The mixture A₂B₂ in a three-dimensional trap, with Coulomb forces

Two bosons A of mass 2 and two bosons B of mass 1 move in ℝ³, each with p²/2m + ½mx² (ħ = ω = 1). A pair at distance r has V = 0.5/r for AA, V = 1/r for AB and V = 2/r for BB. E is the ground-state energy.

Bounds, including those on the pairs' levels, are rounded outwards (lower ones down, upper ones up). The gap and its percentage come from the printed numbers.

The total mass is 4 + 2 = 6. Post's identity makes H − 3/2 a sum of pair terms ½wp² + ½kr² + V, with k = mm′/6 and w = (m + m′)²/(6mm′). Bazley's projection certifies their levels.
pair | number | k | w | √(wk) | first order | level ≥
AA | 1 | 2/3 | 2/3 | 0.66667 | 1.0000 + 0.5642 | 1.5137
AB | 4 | 1/3 | 3/4 | 0.5000 | 0.7500 + 0.9213 | 1.5178
BB | 1 | 1/6 | 2/3 | 0.3333 | 0.5000 + 1.5958 | 1.6128
So E ≥ 1.5 + 1.5137 + 4 × 1.5178 + 1.6128 = 10.6977.

The internal kinetic energy of A₂ and B₂ can be reshared, since any normalized mix of pᵢ − P/N, pⱼ − P′/N′ and two species' relative momentum is conjugate to r, with P and P′ their total momenta. A share s from N bosons of total mass M gives like pairs w = 4s/M, and n unlike pairs √w = Σ√(s(N − 1)²/Mn) + √((M + M′)²/6MM′n). A gives 0.72 (was 2/3) to AA and 0.28 (was 1/3) to AB; B gives 0.72 (was 2/3) to AB and 0.28 (was 1/3) to BB (0.53 s to optimize).
pair | w, rounded down | √(wk) | first order | level ≥
AA | 0.72 × 1 ≥ 0.72000 | 0.6928 | 1.0392 + 0.5534 | 1.5455
AB | [√(0.28 × 1/16) + √(0.72 × 1/8) + √(3/16)]² ≥ 0.74874 | 0.4996 | 0.7494 + 0.9217 | 1.5174
BB | 0.28 × 2 ≥ 0.56000 | 0.3055 | 0.4583 + 1.6669 | 1.5864
Now E ≥ 1.5 + 1.5455 + 4 × 1.5174 + 1.5864 = 10.7015.

From above take exp(−½Σar²), with a = 0.53 for AA, 0.22 for AB and 0.03 for BB. A pair has ⟨r²⟩ = (3/2)R and ⟨1/r⟩ = 2/√(πR), where R is its resistance in a network of conductances a. Modes within A have stiffness 2 × 0.53 + 2 × 0.22 = 1.5 and within B have stiffness 2 × 0.22 + 2 × 0.03 = 0.5. Energies are rounded up.
pair | R | (3/4)a(1/m + 1/m′) | (3/4)kR | ⟨V⟩ | all such pairs
AA | 2/1.5 ≈ 1.3333 | 0.3975 | 0.6667 | 0.4887 | 1.5529
AB | (1/2)/1.5 + (1/2)/0.5 + 1/0.8800 ≈ 2.4697 | 0.2475 | 0.6175 | 0.7181 | 6.3324
BB | 2/0.5 ≈ 4.000 | 0.0450 | 0.5000 | 1.1284 | 1.6734
With the centre of mass, E ≤ 11.0587.

So 10.7015 ≤ E ≤ 11.0587. The gap 0.3572 is 8.0% of the trial state's Σ|⟨V⟩| = 4.49, and resharing gained little. Gaussians of the unrounded widths overshoot the reshared levels by totals of 0.0149 for AA, 0.1823 for AB and 0.1470 for BB, leaving 0.0130 for the trial state's extra kinetic energy and rounding.

Scaling every V gives:
V for AB | A's share to AB | Post | reshared | upper
0.2/r | 0.31 | 7.103 | 7.106 | 7.130
4/r | 0.31 | 20.064 | 20.065 | 22.076